Consistent marginals for the spin-(½, ½, 3/2, ½, ½) Heisenberg kagome strip

Each cell n ∈ ℤ has spins aₙ, bₙ, cₙ, dₙ and fₙ of lengths ½, ½, 3/2, ½ and ½ (ħ = 1), and

H = Σₙ [aₙ·cₙ + bₙ·cₙ + cₙ·dₙ + cₙ·fₙ + 0.25 (aₙ·dₙ + bₙ·fₙ) + 2 (dₙ·aₙ₊₁ + fₙ·bₙ₊₁)].

Bound the ground-state energy per cell, e, by requiring a cluster's density matrix to look translation invariant.

Gaps and percentages come from the printed, rounded numbers, unless stated otherwise.

On the consecutive sites a₁, b₁, c₁, d₁, f₁, a₂, b₂ (written a₁…b₂), sharing each term equally among its copies gives

K = a₁·c₁ + b₁·c₁ + c₁·d₁ + c₁·f₁ + (1/4) (a₁·d₁ + b₁·f₁) + 2 (d₁·a₂ + f₁·b₂),

whose translates add up to H. The lowest sectors of K begin at −6.199 for total spin ½ (14 multiplets), −5.019 for 3/2 (20) and −2.948 for 5/2 (15). So e ≥ −6.199 (bounds are verified and rounded outwards). Averaged over translations, the true state has the same reduced density matrix (marginal) on a₁b₁ and a₂b₂, and minimizing ⟨K⟩ under that condition raises the bound to −6.003. To see what matters, each row below requires one more operator to have the same mean on all its copies in the cluster. Each was picked for its gain and simplicity, from up to 13 tried at that step.

operator | copies' means in the previous optimal density matrix | e ≥ | part of the full gain so far
aₙ·bₙ | 0.25, 0.12 | −6.003 | 100%

The multipliers of these conditions add terms that cancel between translates. Rounded, they give the certificate

K′ = a₁·c₁ + b₁·c₁ + c₁·d₁ + c₁·f₁ + 0.25 a₁·d₁ + 0.25 b₁·f₁ + 2 d₁·a₂ + 2 f₁·b₂ + 2.2 a₁·b₁ − 2.2 a₂·b₂.

The lowest sectors of K′ begin at −6.0045 for total spin ½, −5.978 for 3/2 and −3.207 for 5/2. So e ≥ −6.005. The last row's −6.003 uses the multipliers before rounding, in a separate certificate.

On a₁…c₂, equal shares give −5.7148, and equal marginals on a₁b₁c₁ and a₂b₂c₂ give −5.6341.

operator | copies' means in the previous optimal density matrix | e ≥ | part of the full gain so far | lost if only this row is dropped (from unrounded values)
aₙ·bₙ | 0.250, 0.178 | −5.6637 | 63% | 21%
{aₙ·cₙ, cₙ·bₙ} (anticommutator) | 2.26, 1.52 | −5.6423 | 90% | 3%
aₙ·cₙ | −1.008, −0.984 | −5.6422 | 90% | 10%
bₙ·cₙ | −1.030, −0.983 | −5.6341 | 100% | 10%

Rounded, the multipliers of these conditions give

K″ = 0.22 a₁·c₁ + 0.78 a₂·c₂ + 0.22 b₁·c₁ + 0.78 b₂·c₂ + c₁·d₁ + c₁·f₁ + 0.25 a₁·d₁ + 0.25 b₁·f₁ + 2 d₁·a₂ + 2 f₁·b₂ + 0.38 a₁·b₁ − 0.38 a₂·b₂ − 0.06 {a₁·c₁, c₁·b₁} + 0.06 {a₂·c₂, c₂·b₂}.

The lowest sectors of K″ begin at −5.580 for total spin 0, −5.6379 for 1 and −5.115 for 2. So e ≥ −5.6379. The last row's −5.6341 uses the multipliers before rounding, in a separate certificate.

Matrix-product states of bond dimension χ give e ≤ −4.753 (χ = 2), −5.388 (χ = 4), −5.464 (χ = 8), −5.482 (χ = 16) and −5.485 (χ = 32). The best product state found has −3.875, so the correlation energy is about 1.610. The table's three lower bounds impose no condition, equal means for the terms of H, and equal marginals. The gap from the third to −5.485 is given relative to the correlation energy.

best cluster tried of each length | states | no condition | terms of H | marginals | gap | time
a₁…b₂ | 256 | −6.199 | −6.199 | −6.003 | 32% | 0.2 s
a₁…c₂ | 1024 | −5.7148 | −5.656 | −5.6341 | 9.3% | 0.3 s
d₁…b₃ | 1024 | −5.634 | −5.634 | −5.634 | 9.3% | 0.3 s
a₁…f₂ | 4096 | −6.143 | −5.656 | −5.634 | 9.3% | 2 s

Hence −5.634 ≤ e ≤ −5.485. The lower bound comes from the marginals on a₁…f₂, by a separate certificate that is not printed. On a₁…f₂, operators outside H close 13% of the gap left at −5.656.

uncertified mean (a selection) | optimum on 7 spins | on 10 | trial state
aₙ·cₙ | −1.143 | −0.996 | −0.968
bₙ·cₙ | −1.143 | −0.996 | −0.968
cₙ·dₙ | −0.817 | −0.996 | −0.968
cₙ·fₙ | −0.817 | −0.996 | −0.968
aₙ·dₙ | 0.187 | 0.199 | 0.186
bₙ·fₙ | 0.187 | 0.199 | 0.186
dₙ·aₙ₊₁ | −0.544 | −0.437 | −0.426
fₙ·bₙ₊₁ | −0.544 | −0.437 | −0.426

The optimum has entropy 1.37 bits on a₁…b₂ but 1.81 on a₁b₁, a drop that no translation-invariant state can have. On a₁…f₂ the drop is 2.6 bits.

With coefficient g on O = dₙ·aₙ₊₁ + fₙ·bₙ₊₁, equal marginals within a₁…f₂ and freshly optimized trial states with χ ≤ 16 give:

g | e ≥ | e ≤ | product state | gap | ⟨O⟩ at the optimum | in the trial state
0.5 | −4.594 | −4.528 | −3.125 | 4.7% | −0.500 | −0.394
1 | −4.877 | −4.768 | −3.375 | 7.8% | −0.632 | −0.563
2 | −5.634 | −5.482 | −3.875 | 9.5% | −0.874 | −0.851
3 | −6.604 | −6.441 | −4.375 | 7.9% | −1.055 | −1.054
4 | −7.725 | −7.566 | −4.875 | 5.9% | −1.178 | −1.187